The best shape of cluster for the spinless t–V model on the strained honeycomb lattice at n = 1/2

Spinless fermions move on an infinite two-dimensional lattice with sites A and B in each cell. Each cell's bonds, with the far end's cell offset in brackets, are of two types:
  α (zigzag chains): B–A(1,0), B–A(0,1), with t = 1, V = 2
  β (between chains): A–B, with t = 0.7, V = 1.4
Each site has three bonds.

  H = Σ_bonds [−t T_ij + V q_i q_j],

with T_ij = c†_i c_j + h.c. and q_i = n_i − ½. There are n = 1/2 fermions per site, or 1 per cell, and e is the ground-state energy per site.

Which of these clusters of five sites gives the highest lower bound on e? Sites are named by position, so B10 is site B of cell (1,0).
  (a) A00 B00 A01 B01 A11
  (b) A00 B00 A01 B01 A10
  (c) A01 B01 A10 B10 A11
  (d) A01 B01 B10 A11 A20
  (e) A01 B01 A02 B10 A11
  (f) B00 A01 B01 A02 A11
  (g) B00 A01 B01 A10 A11

Bounds are rounded outwards (lower ones down, upper ones up). Gaps come from the printed numbers.

Averaging a ground state over the lattice's symmetries keeps its energy and gives equivalent terms equal means. All sites are equivalent. So if a cluster operator h has the same total coefficient, for each type of term, as one cell of H, then 2e = ⟨h⟩, which is at least the lowest level λ of h over all sectors of particle number. Particle–hole symmetry makes a chemical potential unnecessary. A cluster's means refer to the lowest state of h, or to a mixture if there are several. A cell has two α bonds and one β bond, so with the sites numbered as listed, equal weights are:
cluster | bonds | shape | weight of a bond (α, β) | of a site
(a) | α 23 45, β 12 34 | path | 1, 1/2 | 2/5
(b) | α 23 25, β 12 34 | tree | 1, 1/2 | 2/5
(c) | α 25 45, β 12 34 | path | 1, 1/2 | 2/5
(d) | α 24 34 35, β 12 | path | 2/3, 1 | 2/5
(e) | α 23 25 45, β 12 | tree | 2/3, 1 | 2/5
(f) | α 12 34 35, β 23 | tree | 2/3, 1 | 2/5
(g) | α 12 14 35, β 23 | path | 2/3, 1 | 2/5

Upper bounds come from trial states. Uncorrelated sites, filled at random, have energy 0. A Hartree–Fock state (densities that differ by up to 0.70 on equivalent sites) gives e ≤ −0.9814. Separate strips holding 8/9 of the bonds, in matrix-product states of bond dimension 50, give e ≤ −0.9673. A gap is the distance from a lower bound to −0.9814, relative to the energy 0.9814 gained over the uncorrelated sites.

N lists the particle numbers in one optimal mixture, with uncertified probabilities.
cluster | equal weights | optimized weights | gap | N | seconds
(a) | −1.5402 | −1.5283 | 56% | 2 (0.50), 3 (0.50) | <0.1
(b) | −1.2198 | −1.1318 | 15% | 1 (0.08), 2 (0.42), 3 (0.42), 4 (0.08) | <0.1
(c) | −1.2671 | −1.2671 | 29% | 2 (0.50), 3 (0.50) | <0.1
(d) | −1.3049 | −1.2713 | 30% | 2 (0.50), 3 (0.50) | <0.1
(e) | −1.2496 | −1.1170 | 14% | 1 (0.04), 2 (0.46), 3 (0.46), 4 (0.04) | <0.1
(f) | −1.2411 | −1.1244 | 15% | 1 (0.06), 2 (0.44), 3 (0.44), 4 (0.06) | <0.1
(g) | −1.2984 | −1.2671 | 29% | 2 (0.50), 3 (0.50) | <0.1

Cluster (e) is best after optimization, while with equal weights (b) is best. Reweighting helps (e) most, by 0.1326.

The weights of (a) round to
  h = −1.79 T_23 − 0.21 T_45 − 0.33 T_12 − 0.37 T_34 + 3.57 q_2 q_3 + 0.43 q_4 q_5 + 0.66 q_1 q_2 + 0.74 q_3 q_4.
With 0, 1, 2, … fermions the lowest levels are about 1.35, −2.61, −3.056, −3.056, −2.61, 1.35. The proved minimum gives e ≥ −3.0565/2 ≥ −1.5283.

The weights of (f) round to
  h = −0.13 T_12 − 1.87(T_34 + T_35)/2 − 0.7 T_23 − 0.11 q_1 q_2 + 4.11(q_3 q_4 + q_3 q_5)/2 + 1.4 q_2 q_3.
The levels are about 1.35, −2.251, −2.249, −2.249, −2.251, 1.35. The proved minimum gives e ≥ −2.2506/2 = −1.1253. A separate certificate, not shown, has less rounded coefficients, and its own minimum over all particle numbers gives −1.1244.

For (e), h is the sum over rows of the coefficient times the average of the operators.
operators | equal share | mean at equal shares (uncertified) | optimized coefficient, rounded
T_ij on α bonds, total −2:
  T_23 | 1/3 | 0.60 | −0.97
  T_25 | 1/3 | 0.28 | −0.81
  T_45 | 1/3 | 0.93 | −0.22
q_i q_j on α bonds, total 4:
  q_2 q_3 | 1/3 | −0.15 | 1.43
  q_2 q_5 | 1/3 | −0.07 | 2.77
  q_4 q_5 | 1/3 | −0.23 | −0.2
The terms that leave no choice add −0.7 T_12 + 1.4 q_1 q_2.
The levels are about 1.35, −2.235, −2.234, −2.234, −2.235, 1.35. The proved minimum gives e ≥ −2.2347/2 ≥ −1.1174. A separate certificate with less rounded coefficients gives −1.1170. Equal weights let ⟨T_45⟩ exceed ⟨T_25⟩ by 0.65, and the optimum brings both to about 0.56.

The gap 0.1356 of (e) splits among the terms of H by the difference of their uncertified means:
term | coefficient per site | mean in the bound | in the best trial state | part of the gap
T_ij on α bonds | −1 | 0.5562 | 0.4486 | 0.108
T_ij on β bonds | −0.35 | 0.3975 | 0.2624 | 0.047
q_i q_j on α bonds | 2 | −0.1639 | −0.1719 | −0.016
q_i q_j on β bonds | 0.7 | −0.1340 | −0.1388 | −0.003

Two shapes can share H, each adding its own λ. Pairing (e) with (a), (b), (c), (d), (f) or (g) gains nothing at this precision.

Result: −1.1170 ≤ e ≤ −0.9814, a gap of 14%. The lower bound comes from the separate certificate for cluster (e).

With V set to zero, the optimized bounds become (a) −1.0360, (b) −0.7890, (c) −0.9035, (d) −0.9060, (e) −0.7890, (f) −0.7890 and (g) −0.9035, so now (b), (e) and (f) tie for best.